Temple's bound with a proved gap for a 15-site piece of the square lattice in the Hubbard model

The sites, with one orbital each, lie on a square grid:

     1   2   3   4
 5   6       7   8   9
10  11  12  13
    14  15

The 18 nearest-neighbour bonds are 1–2–3–4, 5–6, 7–8–9, 10–11–12–13, 14–15, 1–6, 3–7, 4–8, 5–10, 6–11, 7–13, 11–14 and 12–15. The Hamiltonian is H = −t Σ hᵢⱼ + U Σ nᵢ↑nᵢ↓, where hᵢⱼ = Σσ (c†ᵢσ cⱼσ + h.c.) hops along a bond. Here t = 1 and U = 3, so energies are in units of t.

With three electrons and total spin 1/2, this finite lattice model has 1,120 multiplets, with energies E₀ ≤ E₁ ≤ …. We bound E₀ from both sides, using only products of the Hamiltonian with vectors.

Bounds are rounded outwards: lower ones (including Temple's ρ) down, and upper ones (the mean energies) up. Differences and percentages come from the printed numbers.

Temple's inequality says that a state with mean energy m and variance σ² gives E₀ ≥ m − σ²/(ρ − m), provided that m < ρ ≤ E₁. It follows from ⟨(H − E₀)(H − ρ)⟩ ≥ 0. A Ritz value for E₁ is an upper bound, so it can't serve as ρ. But the repulsion is positive, so no level Eⱼ falls as U grows, and at U = 0 all are known. The one-electron levels are ±2.6162, ±2.3154, ±1.7435, ±1.2368, ±0.9030, ±0.6401 and 0 (three times). Listing their occupations from the lowest up, the free doublets begin:

level | occupations | energy
E₀ | 21 | −7.5478
E₁ | 12 | −7.2470
E₂ | 201 | −6.9759
E₃–E₄ | 111 | −6.6751
E₅ | 2001 | −6.4692

The free E₁ gives ρ = −7.247, but at U = 3 the best trial state has m = −7.229344, which is above it. So start from E₂ ≥ −6.976 and raise U in steps, with the start and the steps planned from the numerical low spectrum up to the final U. Eⱼ ≥ x means that at most j levels lie below x, so finding i of them in a window under x leaves at most j − i below the window, there and at all larger U. Residuals verify each value to 10⁻⁴ (<0.01 s in all, without the planning).

U | known | eigenvalues found below that | conclusion
1.9 | E₂ ≥ −6.976 | −6.9803 | E₁ ≥ −6.981

So ρ = −6.981 is valid at U = 3. The trial states are Lanczos vectors grown from the free ground doublet, which has Σ⟨nᵢ↑nᵢ↓⟩ = 0.0013 + 0.0012 + 0.0080 + 0.0027 + 0.0046 + 0.0185 + 0.0113 + 0.0051 + 0.0001 + 0.0083 + 0.0714 + 0.0189 + 0.0036 + 0.0081 + 0.0044 = 0.1675, and so m ≈ −7.5478 + 3×0.1675. The tridiagonal matrix begins with −7.05, 1.11, −0.94, −1.82, −1.10 on its diagonal and 1.12, 2.69, 2.57, 2.26 beside it. Lehmann's bound is Temple's for the vector of the same Krylov space that makes it highest. Widths are shares of the 0.184 that m gains in all.

Lanczos steps | m ≥ E₀ | σ² | ρ − m | Temple | width | Lehmann | width
0 | −7.0452 | 1.255 | 0.0642 | −26.6 | 10628% | −26.6 | 10628%
1 | −7.196 | 0.129 | 0.215 | −7.80 | 328% | −7.75 | 301%
2 | −7.2200 | 0.0285 | 0.2390 | −7.34 | 65% | −7.316 | 52%
3 | −7.2268 | 0.00821 | 0.2458 | −7.261 | 19% | −7.251 | 13%
4 | −7.2285 | 0.00256 | 0.2475 | −7.239 | 5.7% | −7.2356 | 3.9%
6 | −7.22919 | 0.000364 | 0.24819 | −7.2307 | 0.82% | −7.23012 | 0.51%
8 | −7.22930 | 0.000098 | 0.24830 | −7.22970 | 0.22% | −7.22949 | 0.10%
10 | −7.229331 | 0.000036 | 0.248331 | −7.22948 | 0.081% | −7.229387 | 0.030%
12 | −7.229344 | 0.0000153 | 0.248344 | −7.229406 | 0.034% | −7.229363 | 0.010%

Taking E₀ ≈ −7.229344, after two steps the upper bound is off by 0.0093 and Temple's by 0.11. The inequality allows the admixed states to sit at ρ, 0.248 above E₀, while their typical excitation energy σ²/(m − E₀) is 0.0285/0.0093 ≈ 3.1. The numerical E₁ ≈ −6.886 in place of ρ would narrow Temple's last bracket by a factor of 1.38. Temple's last bound is −7.229406, and Lehmann's best gives −7.229363 ≤ E₀ ≤ −7.229344. This doublet is nondegenerate, with the next at least 0.248344 higher.